Two-mode Rabi model with a Kerr term: can a converged truncation be trusted?

A doublet (σz = ±1, σ₊ = σ₋† = |↑⟩⟨↓|) couples to untruncated oscillators a and b. In units of a's quantum,
H = a†a + b†b + 10σz + 0.0001a†²a² + 1.04(ab + a†b†)(σ₊ + σ₋).
Among the states that H connects to |0,2,↓⟩ (no quanta in a, two in b), the lowest level seems to settle when a few are kept. Is that plateau the sector's ground energy?

Bounds are rounded outwards (lower ones down, upper ones up). Gaps and percentages come from the printed numbers.

abσ₊ annihilates |0,2,↓⟩, and a†b†σ₊ and a†b†σ₋ alternately generate |0,2,↓⟩, |1,3,↑⟩, |2,4,↓⟩, |3,5,↑⟩, |4,6,↓⟩, …. In this chain d(n) = ⟨n|H|n⟩ and β(n) = ⟨n−1|H|n⟩², counting sites from 0.
|2j,2j+2,↓⟩: d(2j) = 2j + (2j+2) − 10 + 0.0001(2j)(2j−1) = 0.0004j² + 3.9998j − 8, β(2j) = 1.0816(2j+2)(2j).
|2j+1,2j+3,↑⟩: d(2j+1) = (2j+1) + (2j+3) + 10 + 0.0001(2j+1)(2j) = 0.0004j² + 4.0002j + 14, β(2j+1) = 1.0816(2j+3)(2j+1).
Thus d = −8, 14, −3.9998, 18.0006, 0.0012, 22.002, 4.003, 26.0042, … and β = 0, 3.2448, 8.6528, 16.224, 25.9584, 37.856, 51.9168, 68.1408, ….

Cut after sites 1, 2, 3, 4, 6 and 8, the chain gives the upper bounds −8.1465151, −8.1615738, −8.1645149, −8.1650140, −8.1651461 and −8.1651530.

Further along, a flat wave of alternating sign has about this energy:
n | (d(n) + d(n+1))/2 | β(n+1) | β(n+2) | mean d minus both √β
2 | 7.0004 | 16.224 | 25.9584 | −2.12
4 | 11.0016 | 37.856 | 51.9168 | −2.36
10 | 23.01 | 154.6688 | 181.7088 | −2.91
20 | 43.04 | 522.4128 | 571.0848 | −3.71
40 | 83.16 | 1906.8608 | 1998.7968 | −5.22
100 | 204 | 11251.8848 | 11473.6128 | −9.19
200 | 407 | 44132.5248 | 44570.5728 | −14.2
400 | 819 | 174789.8048 | 175660.4928 | −18.2
1000 | 2103 | 1085929.6448 | 1088098.2528 | 17.8

For any weight q > 0, a link can lower the energy by at most qψ(n)² + (β/q)ψ(n−1)², by a completed square. So H ≥ diag R, with R(n) = d(n) − q(n) − β(n+1)/q(n+1) and q(0) = 0. The weights q(2j) = 1.04(2j+2) and q(2j+1) = 1.04(2j+3) give, for n ≥ 1,
R(2j) = 0.0004j² + 3.9998j − 8 − 1.04(2j+2) − 1.04(2j+1) = 0.0004j² − 0.1602j − 11.12,
R(2j+1) = 0.0004j² + 4.0002j + 14 − 1.04(2j+3) − 1.04(2j+2) = 0.0004j² − 0.1598j + 8.8.
So the lowest energy is E ≥ R(400) = −27.16.

Now keep up to 719 sites exact. Positive Schur pivots on those sites prove each lower bound. With S = d(0) − E ≈ 9.01:
last site kept | lower (pivots) | upper (chain cut there) | gap/S | time
89 | −27.2 (tail) | −8.1 | 2.1 | 10 ms
173 | −27.2 (tail) | −10.4 | 1.9 | 20 ms
289 | −27.2 (tail) | −14.6 | 1.4 | 30 ms
421 | −27.2 (tail) | −16.8 | 1.2 | 50 ms
565 | −24.43 (tail) | −17.01 | 0.82 | 70 ms
718 | −17.0138701353 | −17.0138701352 | 1.1e-11 | 0.1 s
(tail): set by the least R further out.

So the plateau is misleading: E lies at least 8.84 below −8.1651530. The last trial state peaks on site 398, |398,400,↓⟩, with ⟨a†a⟩ ≈ 398, ⟨b†b⟩ ≈ 400 and ⟨σz⟩ ≈ −0.012, where the chain cut after site 8 has ⟨a†a⟩ ≈ 0.0215, ⟨b†b⟩ ≈ 2.02 and ⟨σz⟩ ≈ −0.983 (uncertified). The first bound is short by 113% of S.